Li₂He⁷⁺ as a scalene triangle: a lower bound from the local energy of a combination of Slater functions

An electron moves around these fixed nuclei, with positions (x, y, z) in bohr:
  1: charge 2 at (−1, 0.4, 0)
  2: charge 3 at (−0.3, −0.6, 0)
  3: charge 3 at (0.5, 0.4, 0)
E is the ground-state energy. In atomic units, without the constant repulsion between the nuclei, H = −∇²/2 + V, where V is the sum over the nuclei of −(charge)/(distance from the nucleus). Write Δ for ∇².
A variational calculation with many Gaussians gives E ≈ −8.923 (computed). The task is to prove a lower bound without a basis set.

Terms that are alike share a coefficient, and are written as sums:
  Σ is over all the nuclei
  Σ_A is over nucleus 1
  Σ_B is over nucleus 2
  Σ_K is over the pair (1, 2), 1.2 apart
  Σ_L is over the pair (2, 3), 1.3 apart
  Σ_M is over the pair (1, 3), 1.5 apart
  Σ_T is over the triple (1, 2, 3)
Inside a sum, a, b and d are the electron's distances from the first, second and third nucleus. So |∇a| = 1 and Δa = 2/a, and c = ∇a·∇b is the cosine of the angle between the directions to the two nuclei. Also r² = x² + y² + z².

For a positive function P, which may have cusps but no kink across a surface, the local energy of φ = P is
  W = Hφ/φ = V − ΔP/(2P).
For any state ψ, integration by parts gives ⟨ψ|H − W|ψ⟩ = ∫|∇ψ − ψ∇φ/φ|²/2 ≥ 0, so E ≥ inf W (Barta's inequality). If P is a linear combination of fixed functions, W ≥ a given bound is one linear constraint on the coefficients for each point, so the best bound comes from linear programs, and needs no integrals. Only a few constraints are active. Adding a multiple of f to P changes W at the rate ((V − W)f − Δf/2)/P. The sum of these rates, weighted by the active constraints' Lagrange multipliers, is the rate at which the best bound starts to change, so it gives the coefficient's sign. The exception is an f that outgrows P far away, as a negative coefficient would then make P negative. Limits are for ε → 0⁺. Where W diverges, the constraint is that its leading coefficient is not negative, and the rates are those of that coefficient. The rates use the printed coefficients. Multipliers and optimized values are only computed. The multipliers add up to 1, apart from those where W diverges, and negligible ones are left out. “Proved” means that P > 0 and W ≥ the bound were verified for all configurations by interval arithmetic on boxes, with 1/r as a coordinate far away, and with each pole bounded through its coefficient. Proved bounds are rounded down, and the gaps and their percentages come from the bounds and E as printed.

Far away, W tends to −k²/2 if P falls off as exp(−kr), so the bound can only approach E if k ≤ √(−2E) ≈ 4.22. Start with equal orbitals on all the nuclei, P = Σ(exp(−4a)). At a nucleus, W has a pole with coefficient 4/P minus the charge. For one nucleus of each kind:
  nucleus 1: P ≈ 1.010, coefficient 1.960
  nucleus 2: P ≈ 1.014, coefficient 0.945
  nucleus 3: P ≈ 1.008, coefficient 0.968
No pole is negative, and E ≥ −13.3 is proved, which leaves a gap of 4.4 to the computed E. W is lowest at (−0.17, 0.08, 0), 0.69 from nucleus 2, which is constraint (1).

Each new term comes from a scan of simple ones, with exponents and constants sized from the variational calculation. Every candidate in turn is added, with all the coefficients roughly optimized, and is set aside if that fails or makes them very large. One of the rest is picked by how close its bound comes to the computed E, with a penalty for a long formula. The other candidates shown are sampled afterwards, favouring those that gain, but leaving out any that beat it or nearly tie. Pairs of the candidates shown are tried too, though some may be skipped. A pair is kept only if it looks clearly better than those tried that include the term picked and have no tiny coefficient. The search also tries dropping a term that it added earlier. These tries are reported only when they are adopted.

Round 1. About 130 candidates are tried for a term βf, including these:
  f = Σ_L(exp(−4a − 2b)), Δf = Σ_L((−8/a − 4/b + 20 + 16c) exp(−4a − 2b)).
  f = Σ_K((b² − a²) exp(−6b)), Δf = Σ_K((12a²/b − 36b − 36a² + 24ac + 36b²) exp(−6b)).
  f = Σ_T((a + b + d) exp(−1.4a − 1.4b − 1.4d)).
  f = Σ_B(exp(−4a)/(1 + a)), Δf = Σ_B((−8/(a(1 + a)) + 16/(1 + a) − 2/(a(1 + a)²) + 8/(1 + a)² + 2/(1 + a)³) exp(−4a)).
With all the coefficients optimized again:
  f | rate at (1) | best β | bound
  Σ_L(exp(−4a − 2b)) | 0.58 | 6.9 | −12.6
  Σ_K((b² − a²) exp(−6b)) | 1.4 | 0.21 | −13.0
  Σ_T((a + b + d) exp(−1.4a − 1.4b − 1.4d)) | 4.0 | 3.0 | −10.2
  Σ_B(exp(−4a)/(1 + a)) | −0.38 | −0.48 | −13.0
Keep Σ_T((a + b + d) exp(−1.4a − 1.4b − 1.4d)), so that P = Σ(exp(−4a)) + β Σ_T((a + b + d) exp(−1.4a − 1.4b − 1.4d)).
With β = 3, E ≥ −10.18 is proved, which leaves a gap of 1.3.
At the optimum, the active constraint is:
  (1) (−0.197, −0.332, 0.001), 0.29 from nucleus 2: multiplier 1

Round 2. About 130 candidates are tried for a term γf, including these:
  f = Σ_M((b² − a²) exp(−6b)), Δf = Σ_M((12a²/b − 36b − 36a² + 24ac + 36b²) exp(−6b)).
  f = Σ_B(a² exp(−10a)), Δf = Σ_B((6 − 60a + 100a²) exp(−10a)).
  f = Σ_B(a² exp(−6a)), Δf = Σ_B((6 − 36a + 36a²) exp(−6a)).
  f = exp(−6√(0.5 + r²)), Δf = (36r²/(0.5 + r²) + 6r²/((0.5 + r²)√(0.5 + r²)) − 18/√(0.5 + r²)) exp(−6√(0.5 + r²)).
  f = Σ_B(a exp(−6a)), Δf = Σ_B((2/a − 24 + 36a) exp(−6a)).
With all the coefficients optimized again:
  f | rate at (1) | best γ | bound
  Σ_M((b² − a²) exp(−6b)) | 0.058 | no gain (meaning under about 1% of what is left to gain)
  Σ_B(a² exp(−10a)) | 0.10 | 2.9 | −9.91
  Σ_B(a² exp(−6a)) | 0.079 | 0.99 | −10.11
  exp(−6√(0.5 + r²)) | 0.015 | 1.6 | −10.16
  Σ_B(a exp(−6a)) | 0.56 | 0.44 | −9.95
Keep Σ_B(a² exp(−10a)), so that P = Σ(exp(−4a)) + β Σ_T((a + b + d) exp(−1.4a − 1.4b − 1.4d)) + γ Σ_B(a² exp(−10a)).
With γ = 3 and β = 3.7, E ≥ −9.93 is proved, which leaves a gap of 1.0.
At the optimum, the active constraints are:
  (1) (0.35, 0.1, 0), 0.34 from nucleus 3: multiplier 0.82
  (2) (−0.2, −0.34, 0), 0.28 from nucleus 2: multiplier 0.13
  (3) (−0.29, −0.49, 0), 0.11 from nucleus 2: multiplier 0.05

Round 3. About 130 candidates are tried for a term δf, including these:
  f = z² exp(−6√(0.5 + r²)), Δf = (2 + 36r²z²/(0.5 + r²) + 6r²z²/((0.5 + r²)√(0.5 + r²)) − 42z²/√(0.5 + r²)) exp(−6√(0.5 + r²)).
  f = Σ_M(ab exp(−2a − 2b)), Δf = Σ_M((2a/b + 2b/a − 8a − 8b + 2c + 8ab − 4ac − 4bc + 8abc) exp(−2a − 2b)). It outgrows P far away, so δ ≥ 0.
  f = Σ_K(exp(−4b)/(0.5 + a)), Δf = Σ_K((−8/(b(0.5 + a)) + 16/(0.5 + a) − 2/(a(0.5 + a)²) + 8c/(0.5 + a)² + 2/(0.5 + a)³) exp(−4b)).
  f = Σ_M(exp(−4a − 2b)), Δf = Σ_M((−8/a − 4/b + 20 + 16c) exp(−4a − 2b)).
  f = Σ_A(exp(−4a)/(1 + a)), Δf = Σ_A((−8/(a(1 + a)) + 16/(1 + a) − 2/(a(1 + a)²) + 8/(1 + a)² + 2/(1 + a)³) exp(−4a)).
  f = Σ_M(a exp(−4b)), Δf = Σ_M((2/a − 8a/b + 16a − 8c) exp(−4b)). It outgrows P far away, so δ ≥ 0.
With all the coefficients optimized again:
  f | rates at (1), (2), (3) | weighted sum | best δ | bound
  z² exp(−6√(0.5 + r²)) | −0.016, −0.011, −0.0044 | −0.015 | −12 | −9.74
  Σ_M(ab exp(−2a − 2b)) | −0.072, −0.092, −0.27 | −0.085 | no gain
  Σ_K(exp(−4b)/(0.5 + a)) | −0.19, 0.55, 3.5 | 0.091 | no gain
  Σ_M(exp(−4a − 2b)) | −0.011, −0.024, −0.028 | −0.014 | −4.9 | −9.87
  Σ_A(exp(−4a)/(1 + a)) | −0.033, −0.10, −0.14 | −0.047 | −0.59 | −9.88
  Σ_M(a exp(−4b)) | −0.64, −0.29, −0.26 | −0.58 | no gain
Keep z² exp(−6√(0.5 + r²)), so that P = Σ(exp(−4a)) + β Σ_T((a + b + d) exp(−1.4a − 1.4b − 1.4d)) + γ Σ_B(a² exp(−10a)) + δz² exp(−6√(0.5 + r²)).
With δ = −12, γ = 3 and β = 3.5, E ≥ −9.76 is proved, which leaves a gap of 0.84.
At the optimum, the active constraints are:
  (1) (0.384, 0.09, 0.259), 0.42 from nucleus 3: multiplier 0.67
  (2) (−0.25, −0.33, 0), 0.27 from nucleus 2: multiplier 0.21
  (3) (−0.29, −0.49, 0), 0.11 from nucleus 2: multiplier 0.09
  (4) (0.25, −0.06, 0.45), 0.69 from nucleus 3: multiplier 0.03

Round 4. So far k = 4. Try other values in P = Σ(exp(−ka)) + β Σ_T((a + b + d) exp(−ka/3 − kb/3 − kd/3)) + γ Σ_B(a² exp(−10a)) + δz² exp(−6√(0.5 + r²)), with k/3 rounded up to two digits, optimizing the coefficients for each:
  k = 3: no bound
  k = 3.3: −10.55
  k = 3.6: −10.24
  k = 3.9: −9.93
  k = 4: −9.74
  k = 4.2: −9.80
So k stays at 4.

Round 5. About 130 candidates are tried for a term ηf, including these:
  f = Σ_M(exp(−0.8a − 3.2b)), Δf = Σ_M((−1.6/a − 6.4/b + 0.64(17 + 8c)) exp(−0.8a − 3.2b)).
  f = Σ_A(exp(−4a)), Δf = Σ_A((16 − 8/a) exp(−4a)).
  f = Σ_A(a³ exp(−4a)), Δf = Σ_A((12a − 32a² + 16a³) exp(−4a)). It outgrows P far away, so η ≥ 0.
  f = Σ_M(b² exp(−4a)), Δf = Σ_M((6 − 8b²/a + 16b² − 16bc) exp(−4a)). It outgrows P far away, so η ≥ 0.
  f = Σ_M(exp(−3.2a − 0.8b)), Δf = Σ_M((−6.4/a − 1.6/b + 0.64(17 + 8c)) exp(−3.2a − 0.8b)).
  f = Σ_T(exp(−1.4a − 1.4b − 1.4d)).
  f = Σ_K(exp(−3.2a − 0.8b)), Δf = Σ_K((−6.4/a − 1.6/b + 0.64(17 + 8c)) exp(−3.2a − 0.8b)).
With all the coefficients optimized again:
  f | rates at (1), (2), (3), (4) | weighted sum | best η | bound
  Σ_M(exp(−0.8a − 3.2b)) | 0.20, −0.17, −0.23, 0.016 | 0.078 | no gain
  Σ_A(exp(−4a)) | −0.057, −0.23, −0.29, −0.068 | −0.11 | −0.88 | −9.66
  Σ_A(a³ exp(−4a)) | −0.038, −0.11, −0.33, 0.040 | −0.077 | no gain
  Σ_M(b² exp(−4a)) | −0.034, −0.32, −0.42, −0.068 | −0.13 | no gain
  Σ_M(exp(−3.2a − 0.8b)) | −0.057, −0.17, −0.26, −0.044 | −0.099 | −1.5 | −9.61
  Σ_T(exp(−1.4a − 1.4b − 1.4d)) | 0.044, 0.087, −0.24, 0.10 | 0.029 | 1.1 | −9.72
  Σ_K(exp(−3.2a − 0.8b)) | −0.065, −0.17, −0.38, −0.067 | −0.12 | −0.98 | −9.64
Keep Σ_M(exp(−3.2a − 0.8b)), so that P = Σ(exp(−4a)) + β Σ_T((a + b + d) exp(−1.4a − 1.4b − 1.4d)) + γ Σ_B(a² exp(−10a)) + δz² exp(−6√(0.5 + r²)) + η Σ_M(exp(−3.2a − 0.8b)).
With η = −1.5, δ = −14, γ = 2.6 and β = 3.9, E ≥ −9.62 is proved, which leaves a gap of 0.70.

So far, P = Σ(exp(−4a)) + 3.9 Σ_T((a + b + d) exp(−1.4a − 1.4b − 1.4d)) + 2.6 Σ_B(a² exp(−10a)) − 14z² exp(−6√(0.5 + r²)) − 1.5 Σ_M(exp(−3.2a − 0.8b))
gives E ≥ −9.62. The gap is 7.8% of the binding energy, −E.

The search went further. Those steps are left out, as each gained little or was not proved, but they did lead to a better bound. The best one proved is E ≥ −9.48, which leaves a gap of 0.56, and comes from
  P = Σ(exp(−4a)) + 3.3 Σ_T((a + b + d) exp(−1.4a − 1.4b − 1.4d)) + Σ_B(a² exp(−10a)) − 10z² exp(−6√(0.5 + r²)) − 1.2 Σ_M(exp(−3.2a − 0.8b)) + 0.8 Σ_L(exp(−2a − 2b)) + 0.4 Σ_B(a exp(−6a)).